Sharing the field among bonds: the XYZ model in a field on a hexagon

Each site has a spin ½ with Pauli matrices X, Y, Z, and a string is a product of these. Enclose the lowest eigenvalue E₀ of
  (a) H = −5X₁X₂ − 2Y₁Y₂ − 5X₁X₆ − 5X₂X₃ − 5X₃X₄ − 2Y₃Y₄ − 5X₄X₅ − 5X₅X₆ − 2Y₅Y₆ − 4Z₁ − 4Z₂ − 4Z₃ − 4Z₄ − 4Z₅ − 4Z₆
  (b) H = −4X₁X₂ − Y₁Y₂ − 4X₁X₆ − Y₁Y₆ − 4X₂X₃ − Y₂Y₃ − 4X₃X₄ − Y₃Y₄ − 4X₄X₅ − Y₄Y₅ − 4X₅X₆ − Y₅Y₆ − 8Z₁ − 8Z₂ − 8Z₃ − 8Z₄ − 8Z₅ − 8Z₆
  (c) H = −8X₁X₂ + Z₁Z₂ − 18X₁X₆ − 2Y₁Y₆ − 8X₂X₃ + Z₂Z₃ − 19X₃X₄ − 3Y₃Y₄ − Z₃Z₄ − 19X₄X₅ − 3Y₄Y₅ − Z₄Z₅ − 18X₅X₆ − 2Y₅Y₆ − 9Z₁ − 6Z₂ − 9Z₃ − 12Z₄ − 12Z₅ − 12Z₆
  (d) H = 4X₁X₂ + 4X₁X₆ + 4X₂X₃ + 4X₃X₄ + 4X₄X₅ + 4X₅X₆ − Z₁ − 3Z₂ − Z₃ − 3Z₄ − Z₅ − 3Z₆

Bounds are rounded outwards (lower ones down, upper ones up). Percentages come from the rounded numbers as printed.

(a) Giving each term its own lowest eigenvalue, E₀ ≥ −60. On one bond, ZZ = q = ±1 is conserved, so YY = −qXX and the second Z is q times the first. That leaves two anticommuting strings, so xXX + yYY + zZZ with fields −b and −b′ has the lowest level qz − √((x − qy)² + (b + qb′)²), listed below for q = 1 and then −1. Each site's field may be divided among its bonds so as to raise the total. Split H into the left sides of
  −5X₁X₂ − 2Y₁Y₂ − (7/2)Z₁ − 3Z₂ ≥ min(−√(3² + (13/2)²), −√(7² + (1/2)²)) = −√205/2
  −5X₁X₆ − (1/2)Z₁ − Z₆ ≥ min(−√(5² + (3/2)²), −√(5² + (1/2)²)) = −√109/2
  −5X₂X₃ − Z₂ − (1/2)Z₃ ≥ −√109/2
  −5X₃X₄ − 2Y₃Y₄ − (7/2)Z₃ − 3Z₄ ≥ −√205/2
  −5X₄X₅ − Z₄ − (1/2)Z₅ ≥ −√109/2
  −5X₅X₆ − 2Y₅Y₆ − (7/2)Z₅ − 3Z₆ ≥ −√205/2
So E₀ ≥ −3√109/2 − 3√205/2 ≥ −37.1372.

For an upper bound, take these blocks side by side (unnormalized, with Z = 1 on ↑):
  3|↑↑⟩ + 2|↑↓⟩ + 2|↓↑⟩ + |↓↓⟩ on sites 1 and 2, with ⟨X₁⟩ = ⟨X₂⟩ = 8/9, ⟨Z₁⟩ = ⟨Z₂⟩ = 4/9, ⟨X₁X₂⟩ = 7/9, ⟨Y₁Y₂⟩ = 1/9
  3|↑↑⟩ + 2|↑↓⟩ + 2|↓↑⟩ + |↓↓⟩ on sites 3 and 4, with ⟨X₃⟩ = ⟨X₄⟩ = 8/9, ⟨Z₃⟩ = ⟨Z₄⟩ = 4/9, ⟨X₃X₄⟩ = 7/9, ⟨Y₃Y₄⟩ = 1/9
  3|↑↑⟩ + 2|↑↓⟩ + 2|↓↑⟩ + |↓↓⟩ on sites 5 and 6, with ⟨X₅⟩ = ⟨X₆⟩ = 8/9, ⟨Z₅⟩ = ⟨Z₆⟩ = 4/9, ⟨X₅X₆⟩ = 7/9, ⟨Y₅Y₆⟩ = 1/9
A term's mean is the product of its parts' means in the blocks. This gives ⟨H⟩ = −5·(7/9) − 2·(1/9) − 5·(8/9)·(8/9) − 5·(8/9)·(8/9) − 5·(7/9) − 2·(1/9) − 5·(8/9)·(8/9) − 5·(7/9) − 2·(1/9) − 4·(4/9) − 4·(4/9) − 4·(4/9) − 4·(4/9) − 4·(4/9) − 4·(4/9) = −941/27 ≤ −34.8518.

Hence −37.1372 ≤ E₀ ≤ −34.8518, a gap of 6.6% of the trial energy's depth below the spectrum's mean (at 0). Numerically (uncertified) E₀ ≈ −35.0801, so the lower bound has 90% of the slack.

(b) Term by term, E₀ ≥ −78. Split H into the left sides of
  −4X₁X₂ − Y₁Y₂ − 4Z₁ − 4Z₂ ≥ min(−√(3² + 8²), −√(5² + 0²)) = −√73
  −4X₁X₆ − Y₁Y₆ − 4Z₁ − 4Z₆ ≥ −√73
  −4X₂X₃ − Y₂Y₃ − 4Z₂ − 4Z₃ ≥ −√73
  −4X₃X₄ − Y₃Y₄ − 4Z₃ − 4Z₄ ≥ −√73
  −4X₄X₅ − Y₄Y₅ − 4Z₄ − 4Z₅ ≥ −√73
  −4X₅X₆ − Y₅Y₆ − 4Z₅ − 4Z₆ ≥ −√73
So E₀ ≥ −6√73 ≥ −51.2641.

For an upper bound, take these blocks side by side:
  7|↑↑↑⟩ + |↑↓↓⟩ + |↓↓↑⟩ on sites 1, 2 and 3, with ⟨X₁⟩ = ⟨Y₁⟩ = ⟨X₃⟩ = ⟨Y₃⟩ = 0, ⟨Z₁⟩ = ⟨Z₃⟩ = 49/51, ⟨Z₂⟩ = 47/51, ⟨X₁X₂⟩ = ⟨X₂X₃⟩ = 14/51, ⟨Y₁Y₂⟩ = ⟨Y₂Y₃⟩ = −14/51
  7|↑↑↑⟩ + |↑↓↓⟩ + |↓↓↑⟩ on sites 4, 5 and 6, with ⟨X₄⟩ = ⟨Y₄⟩ = ⟨X₆⟩ = ⟨Y₆⟩ = 0, ⟨Z₄⟩ = ⟨Z₆⟩ = 49/51, ⟨Z₅⟩ = 47/51, ⟨X₄X₅⟩ = ⟨X₅X₆⟩ = 14/51, ⟨Y₄Y₅⟩ = ⟨Y₅Y₆⟩ = −14/51
This gives ⟨H⟩ = −4·(14/51) + 14/51 − 4·(14/51) + 14/51 − 4·(14/51) + 14/51 − 4·(14/51) + 14/51 − 8·(49/51) − 8·(47/51) − 8·(49/51) − 8·(49/51) − 8·(47/51) − 8·(49/51) = −2488/51 ≤ −48.7843.

Hence −51.2641 ≤ E₀ ≤ −48.7843, a gap of 5.1% of the trial energy's depth below the spectrum's mean (at 0). Numerically E₀ ≈ −49.8592, so the lower bound has 57% of the slack.

(c) Term by term, E₀ ≥ −164. Split H into the left sides of
  −8X₁X₂ + Z₁Z₂ − 3Z₁ − 3Z₂ ≥ min(1 − √(8² + 6²), −1 − √(8² + 0²)) = −9
  −18X₁X₆ − 2Y₁Y₆ − 6Z₁ − 6Z₆ ≥ min(−√(16² + 12²), −√(20² + 0²)) = −20
  −8X₂X₃ + Z₂Z₃ − 3Z₂ − 3Z₃ ≥ −9
  −19X₃X₄ − 3Y₃Y₄ − Z₃Z₄ − 6Z₃ − 6Z₄ ≥ min(−1 − √(16² + 12²), 1 − √(22² + 0²)) = −21
  −19X₄X₅ − 3Y₄Y₅ − Z₄Z₅ − 6Z₄ − 6Z₅ ≥ −21
  −18X₅X₆ − 2Y₅Y₆ − 6Z₅ − 6Z₆ ≥ −20
So E₀ ≥ −100.

Both values of q tie on every bond, as these fields are tuned to make a product state exact. With ⟨Z⟩ = 1/3 and ⟨X⟩ = 2√2/3 on every site, ⟨H⟩ = −90·(8/9) − 60·(1/3) = −100. The bounds meet, so E₀ = −100.

(d) Term by term, E₀ ≥ −36. Split H into the left sides of
  4X₁X₂ − (1/2)Z₁ − (3/2)Z₂ ≥ min(−√(4² + 2²), −√(4² + 1²)) = −2√5
  4X₁X₆ − (1/2)Z₁ − (3/2)Z₆ ≥ −2√5
  4X₂X₃ − (3/2)Z₂ − (1/2)Z₃ ≥ −2√5
  4X₃X₄ − (1/2)Z₃ − (3/2)Z₄ ≥ −2√5
  4X₄X₅ − (3/2)Z₄ − (1/2)Z₅ ≥ −2√5
  4X₅X₆ − (1/2)Z₅ − (3/2)Z₆ ≥ −2√5
So E₀ ≥ −12√5 ≥ −26.8329.

For an upper bound, take these blocks side by side:
  5|↑↑⟩ − 3|↑↓⟩ + 4|↓↑⟩ − 3|↓↓⟩ on sites 1 and 6, with ⟨X₁⟩ = 58/59, ⟨Z₁⟩ = 9/59, ⟨X₆⟩ = ⟨X₁X₆⟩ = −54/59, ⟨Z₆⟩ = 23/59
  5|↑↑⟩ + 4|↑↓⟩ − 3|↓↑⟩ − 3|↓↓⟩ on sites 2 and 3, with ⟨X₂⟩ = ⟨X₂X₃⟩ = −54/59, ⟨Z₂⟩ = 23/59, ⟨X₃⟩ = 58/59, ⟨Z₃⟩ = 9/59
  5|↑↑⟩ + 4|↑↓⟩ − 3|↓↑⟩ − 3|↓↓⟩ on sites 4 and 5, with ⟨X₄⟩ = ⟨X₄X₅⟩ = −54/59, ⟨Z₄⟩ = 23/59, ⟨X₅⟩ = 58/59, ⟨Z₅⟩ = 9/59
This gives ⟨H⟩ = 4·(58/59)·(−54/59) + 4·(−54/59) + 4·(−54/59) + 4·(58/59)·(−54/59) + 4·(−54/59) + 4·(58/59)·(−54/59) − 9/59 − 3·(23/59) − 9/59 − 3·(23/59) − 9/59 − 3·(23/59) ≤ −25.7460.

Hence −26.8329 ≤ E₀ ≤ −25.7460, a gap of 4.2% of the trial energy's depth below the spectrum's mean (at 0). Numerically E₀ ≈ −25.8513, so the lower bound has 90% of the slack.